Exactly solvable pieces for the spin-1/2 Heisenberg model on a seven-coordinated trigonal net, J = (3/4, 1, 2/3)

Spins 1/2 sit on an infinite seven-coordinated trigonal net. Its 3D cell has two sites (A1, A2), and A2(−1,−1,0) is A2 shifted by (−1,−1,0) cells. Each cell's seven bonds form three symmetry classes:
class 1, J₁ = 3/4: A1–A2(−1,−1,0), A1–A2(−1,0,−1), A1–A2(0,−1,−1) (making sheets)
class 2, J₂ = 1: A1–A2 (making dimers)
class 3, J₃ = 2/3: A1–A2(−1,0,0), A1–A2(0,−1,0), A1–A2(0,0,−1) (making sheets)
H = Σ J Sᵢ·Sⱼ counts each bond once, with ħ = 1. Bound the ground-state energy per site, e.

Decimal bounds are rounded outwards (lower ones down, upper ones up). Gaps and percentages come from the printed numbers.

Let cₖ be the mean of ⟨S·S⟩ over class k. The classes have 3/2, 1/2 and 3/2 bonds per site, so e = (9/8)c₁ + (1/2)c₂ + c₃. An operator inequality on a small piece, averaged over its symmetry copies, constrains c₁, c₂ and c₃ in any state. Minimizing e under such constraints gives a lower bound. A piece's sites are numbered as listed, and a sum of spins shares its letter with its quantum number.

Single bonds allow −3/4 ≤ c₁, c₂, c₃ ≤ 1/4, so e ≥ −63/32, with the optimum c = (−3/4, −3/4, −3/4).

Stars.
(a) On the four-arm star {A1, A2, A2(−1,0,0), A2(0,−1,0), A2(0,0,−1)}, K = S₂+S₃+S₄+S₅ and T = S₁+K give S₁·K = (1/2)T(T+1) − (1/2)K(K+1) − 3/8, with minimum −3/2 at (K, T) = (2, 3/2) (next −1 at (1, 1/2), then 0 at (0, 1/2)). Its bonds 1–2 (class 2) and 1–3, 1–4, 1–5 (class 3) give c₂ + 3c₃ ≥ −3/2, which the last optimum's −3 violates.
(b) The four-arm star {A1, A2, A2(−1,−1,0), A2(−1,0,−1), A2(0,−1,−1)} has the levels of (a). Its bonds 1–3, 1–4, 1–5 (class 1) and 1–2 (class 2) give 3c₁ + c₂ ≥ −3/2, which the last optimum's −3 violates.
(c) On the seven-arm star {A1, A2, A2(−1,0,0), A2(0,−1,0), A2(0,0,−1), A2(−1,−1,0), A2(−1,0,−1), A2(0,−1,−1)}, K = S₂+…+S₈ and T = S₁+K give S₁·K = (1/2)T(T+1) − (1/2)K(K+1) − 3/8, with minimum −9/4 at (K, T) = (7/2, 3) (next −7/4 at (5/2, 2), then −5/4 at (3/2, 1)). Its bonds 1–6, 1–7, 1–8 (class 1), 1–2 (class 2) and 1–3, 1–4, 1–5 (class 3) give 3c₁ + c₂ + 3c₃ ≥ −9/4, which the last optimum's −21/4 violates.
By (a), (b) and (c), e = (1/8)(c₂ + 3c₃) + (1/6)(3c₁ + c₂) + (5/24)(3c₁ + c₂ + 3c₃) ≥ −3/16 − 1/4 − 15/32 = −29/32, now at c = (−1/4, −3/4, −1/4).

Complete multipartite pieces.
(d) On the complete bipartite graph of 2 + 3 sites {A1, A1(1,0,0), A2, A2(0,−1,0), A2(0,0,−1)}, K = S₁+S₂, L = S₃+S₄+S₅ and T = K+L give K·L = (1/2)T(T+1) − (1/2)L(L+1) − (1/2)K(K+1), with minimum −5/2 at (K, L, T) = (1, 3/2, 1/2) (next −1 at (1, 1/2, 1/2) and (1, 3/2, 3/2)). Its bonds 2–4, 2–5 (class 1), 1–3 (class 2) and 1–4, 1–5, 2–3 (class 3) give 2c₁ + c₂ + 3c₃ ≥ −5/2, which the last optimum's −2 satisfies.
They gain nothing, as c = (−1/4, −3/4, −1/4) still satisfies all 3 inequalities kept for these pieces. The others are 2c₁ + 2c₃ ≥ −2, from equal weights on the square {A1, A1(1,0,0), A2(0,−1,0), A2(0,0,−1)} (opposite corners first); and c₁ + c₂ + 2c₃ ≥ −2, from equal weights on the square {A1, A1(1,0,0), A2, A2(0,−1,0)} (opposite corners first).

Trial states give upper bounds.
Put A2 down and A1 up in every cell. Then 3 of 3, 1 of 1 and 3 of 3 bonds are antiparallel, so c = (−1/4, −1/4, −1/4) and e ≤ −21/32 = −0.65625.
On each antiparallel bond, with i up and j down, now apply exp(−2iθ SˣᵢSʸⱼ), and write s = sin θ, u = cos θ. These gates commute, and a partner of spin S shortens a site's mean spin by u^(2S). Summing 2S over a site's partners gives m = 7. With g = uᵐ⁻¹, a gated bond's ⟨S·S⟩ is multiplied by gᵢgⱼ + s(gᵢ + gⱼ):
  c₁ = −(1/4)u¹² − (1/2)su⁶
  c₂ = −(1/4)u¹² − (1/2)su⁶
  c₃ = −(1/4)u¹² − (1/2)su⁶
At s = 0.15, c ≈ (−0.28814, −0.28814, −0.28814) and e ≤ −0.7563.

Each row keeps the pieces above it, except in the last column. Gaps run from the exact fractions above to the −0.7563 of the gated state, relative to its magnitude.
pieces added | inequalities kept for these pieces (the strongest for each left side) | e ≥ | gap | e ≥ from these and single bonds
single bonds | 6 | −1.9688 | 160% | −1.9688
stars | 17 | −0.9063 | 20% | −0.9063
complete multipartite pieces | 3 | −0.9063 | 20% | −1.3021
The last column also rests on:
  for complete multipartite pieces, e = (11/24)c₁ + (1/6)c₂ + (1/3)(2c₁ + c₂ + 3c₃) ≥ −11/32 − 1/8 − 5/6 = −125/96
Of the inequalities kept in all rows together, 14 aren't printed above, as no bound in the table needs them.

So −0.9063 ≤ e ≤ −0.7563. The gated state leaves slack 0.3474 in (a), 0.3474 in (b) and 0.2330 in (c). Multiplied by 1/8, 1/6 and 5/24, that is 29%, 39% and 32% of the gap of 0.1500. With e ≤ −0.7563, single bonds and the lettered inequalities force −0.584 ≤ c₁ ≤ −0.116; −0.550 ≤ c₃ ≤ −0.100.

Varying J₃ alone also uses:
  c₁ + 3c₃ ≥ −3/2, from equal weights on the four-arm star {A1, A2(−1,0,0), A2(0,−1,0), A2(0,0,−1), A2(−1,−1,0)}
The bound is then a broken line:
J₃ | optimal c | e ≥
0 to 1 | (−1/4, −3/4, −1/4) | −21/32 − (3/8)J₃
1 to 2 | (−1/4, −1/4, −5/12) | −13/32 − (5/8)J₃